A moment bootstrap for the t–J model on the trellis lattice at n = 3/8

Spin-½ electrons move on an infinite two-dimensional lattice with sites A and B in each cell, and the operators c are projected so that no site is doubly occupied. Each cell's bonds, with the far end's cell offset in brackets, are of three types:
  α (legs): A–A(1,0), B–B(1,0), with t = −1, J = 1
  β (rungs): A–B, with t = −1, J = 1
  γ (between ladders): B–A(0,1), B–A(1,1), with t = −0.25, J = 0.06
Each site has five bonds.

  H = Σ_bonds [−t T_ij + J(S_i·S_j − (1/4) n_i n_j)],

with T_ij = Σ_σ (c†_iσ c_jσ + h.c.), n_i = n_i↑ + n_i↓ and S_i the spin at i. There are n = 3/8 electrons per site, or 3/4 per cell, and e is the ground-state energy per site. Which families of operators raise the lower bound on e most?

Bounds on e are rounded outwards (lower ones down, upper ones up), and a tiny safety margin can shift even round values. Gaps and percentages come from the rounded bounds.

For any operators O_a, the matrix ⟨O_a† O_b⟩ is positive semidefinite. The expectation values (moments) of a ground state averaged over the symmetries of H obey this. So the least energy of all symmetric moments that do, and that have the given density, is a lower bound, which a sum of squares certifies. Sites are named by position, so B10 is site B of cell (1,0). The equation of motion
  [c↑(A11), H] = 0.25 [c↑(B00) + c↑(B10)] + [c↑(A01) + c↑(B11) + c↑(A21)] − 0.015 [n(B00) + n(B10)] c↑(A11) + 0.03([S(B00) + S(B10)]·σ c(A11))↑ − 0.125 n(A11) [c↑(B00) + c↑(B10)] + 0.25(S(A11)·σ [c(B00) + c(B10)])↑ − 0.25 [n(A01) + n(B11) + n(A21)] c↑(A11) + 0.5([S(A01) + S(B11) + S(A21)]·σ c(A11))↑ − 0.5 n(A11) [c↑(A01) + c↑(B11) + c↑(A21)] + (S(A11)·σ [c(A01) + c(B11) + c(A21)])↑
suggests which O to try, with σ the Pauli matrices.

Positive density matrices on single bonds, kept throughout, give e ≥ −1.3126. At that optimum the amplitudes g = ⟨c†_i↑ c_j↑⟩ around a site have Σg² = 5 × 0.1875² ≈ 0.176, above Pauli's limit ⟨n↑⟩(1 − ⟨n↑⟩) = 0.1875 × 0.8125 ≈ 0.152. Operators are taken from windows: those of radius 0 to 3, counted in bonds, around the sites B00 A01 hold 2, 8, 20 and 36 sites. Taking as O every c_i and c†_i in the largest window gives −1.0514. That optimum has Σg² = 2 × 0.1305² + 0.1822² + 2 × 0.0264² ≈ 0.069. The site is empty, spin up or spin down with probabilities 0.625, 0.1875 and 0.1875, and Cauchy–Schwarz limits Σg² to 0.625 × 0.1875 ≈ 0.117. With windows of radius 0, 1, 2 and 3 this bound is −1.3126, −1.1562, −1.0672 and −1.0514.

Upper bounds come from trial states. Uncorrelated sites, filled at random, have energy about −0.0548. A Fermi sea with one fixed spin direction on each site (a net spin of 0.19 per site) gives e ≤ −0.6839. Separate strips holding 3/5 of the bonds, in matrix-product states of bond dimension 120, give e ≤ −0.8606. A gap is the distance from a lower bound to −0.8606, relative to the energy −0.0548 + 0.8606 = 0.8058 gained over the uncorrelated sites.

Each round now tries every remaining family and keeps the best. One-site operators fill the window of radius 2, and the others that of radius 1, which has 11 bonds. Here a pair i, j is a bond; a triple i, j, k is any three connected sites; l is two bonds from i; ñ_i = n_i − 2/3. Adjoints and all spin components are included. The 5-site ρ is the density matrix of the sites A00 B00 A10 B10 A11. A ground state also has ⟨[H, O]⟩ = 0, which is tried for number-conserving O of low degree whose equation needs no new moments. Each entry is the rise of the rounded lower bound, in percent of the distance 0.1908 from −1.0514 to the upper bound, and 0 stands for anything under 0.05.
family | new moments at first | round 1 | round 2 | round 3 | round 4
{n_i, S_i, c†_i c_j} | 182 | 24.9 | 4.0 | 0 | 0
c_i c_j | 35 | 0 | 0 | 0 | 0
ñ_i c_j | 169 | 14.8 | 6.4 | kept | kept
S_i c_j | 214 | 57.6 | kept | kept | kept
c_i c_j c_k | 478 | 0 | 0 | 0 | 0
c_i c_l | 74 | 0 | 0 | 0 | 0
S_i c_l | 384 | 6.4 | 3.1 | 2.9 | kept
S_i S_l | 83 | 0 | 0 | 0 | 0
5-site ρ | 298 | 29.9 | 4.2 | 0.5 | 0.2
⟨[H, O]⟩ = 0 | 0 | no equations | no equations | 0 | 0
Most of what 5-site ρ offered in round 1 is also supplied by S_i c_j. Most of what {n_i, S_i, c†_i c_j} offered in round 1 is also supplied by S_i c_j.

In the ladder each row adds to those above it. The last columns are some uncertified means at one optimum. Sums and limits use their unrounded values.
added | moments | largest matrix | seconds for this solve alone | lower bound | gap | T_ij on α | S_i·S_j on α | n_i n_j on α | T_ij on β | T_ij on γ | Σg² | its Cauchy–Schwarz limit
bonds only | 10 | 2 | <0.1 | −1.3126 | 56% | −0.750 | 0.000 | 0.000 | −0.750 | −0.750 | 0.176 | 0.117
c_i | 61 | 36 | <0.1 | −1.0514 | 24% | −0.522 | −0.086 | 0.114 | −0.729 | −0.105 | 0.069 | 0.117
S_i c_j | 275 | 58 | 0.2 | −0.9415 | 10% | −0.505 | −0.060 | 0.110 | −0.581 | −0.060 | 0.053 | 0.117
ñ_i c_j | 511 | 80 | 0.6 | −0.9292 | 8.5% | −0.501 | −0.060 | 0.087 | −0.588 | −0.058 | 0.053 | 0.117
S_i c_l | 1032 | 106 | 3 | −0.9236 | 7.8% | −0.507 | −0.050 | 0.087 | −0.583 | −0.056 | 0.054 | 0.117
5-site ρ | 1260 | 106 | 4 | −0.9233 | 7.8% | −0.508 | −0.049 | 0.086 | −0.584 | −0.055 | 0.054 | 0.117
all the others at once | 1818 | 106 | 7 | −0.9231 | 7.8% | −0.508 | −0.049 | 0.087 | −0.585 | −0.055 | 0.054 | 0.117

From the bound −0.9233 after round 4, leaving out c_i costs 0.0954; S_i c_j costs 0.0316; S_i c_l costs 0.0050; ñ_i c_j costs 0.0049; 5-site ρ costs 0.0003.

The gap 0.0625 of the best bound splits among the terms of H by the difference of their uncertified means:
term | coefficient per site | mean in the bound | in the best trial state | part of the gap
T_ij on α bonds | 1 | −0.5076 | −0.4743 | 0.0333
S_i·S_j on α bonds | 1 | −0.0490 | −0.0337 | 0.0153
n_i n_j on α bonds | −0.25 | 0.0873 | 0.0987 | −0.0029
T_ij on β bonds | 0.5 | −0.5852 | −0.5642 | 0.0105
S_i·S_j on β bonds | 0.5 | −0.0537 | −0.0654 | −0.0059
n_i n_j on β bonds | −0.125 | 0.0721 | 0.0883 | −0.0020
T_ij on γ bonds | 0.25 | −0.0549 | 0.0000 | 0.0137
S_i·S_j on γ bonds | 0.06 | −0.0057 | 0.0000 | 0.0003
n_i n_j on γ bonds | −0.015 | 0.1411 | 0.1406 | 0.000008
These approximate parts add up to 0.0623.

Result: −0.9231 ≤ e ≤ −0.8606, a gap of 7.8%. The best mean-field energy found, −0.6839, is too high by 0.1767 to 0.2392.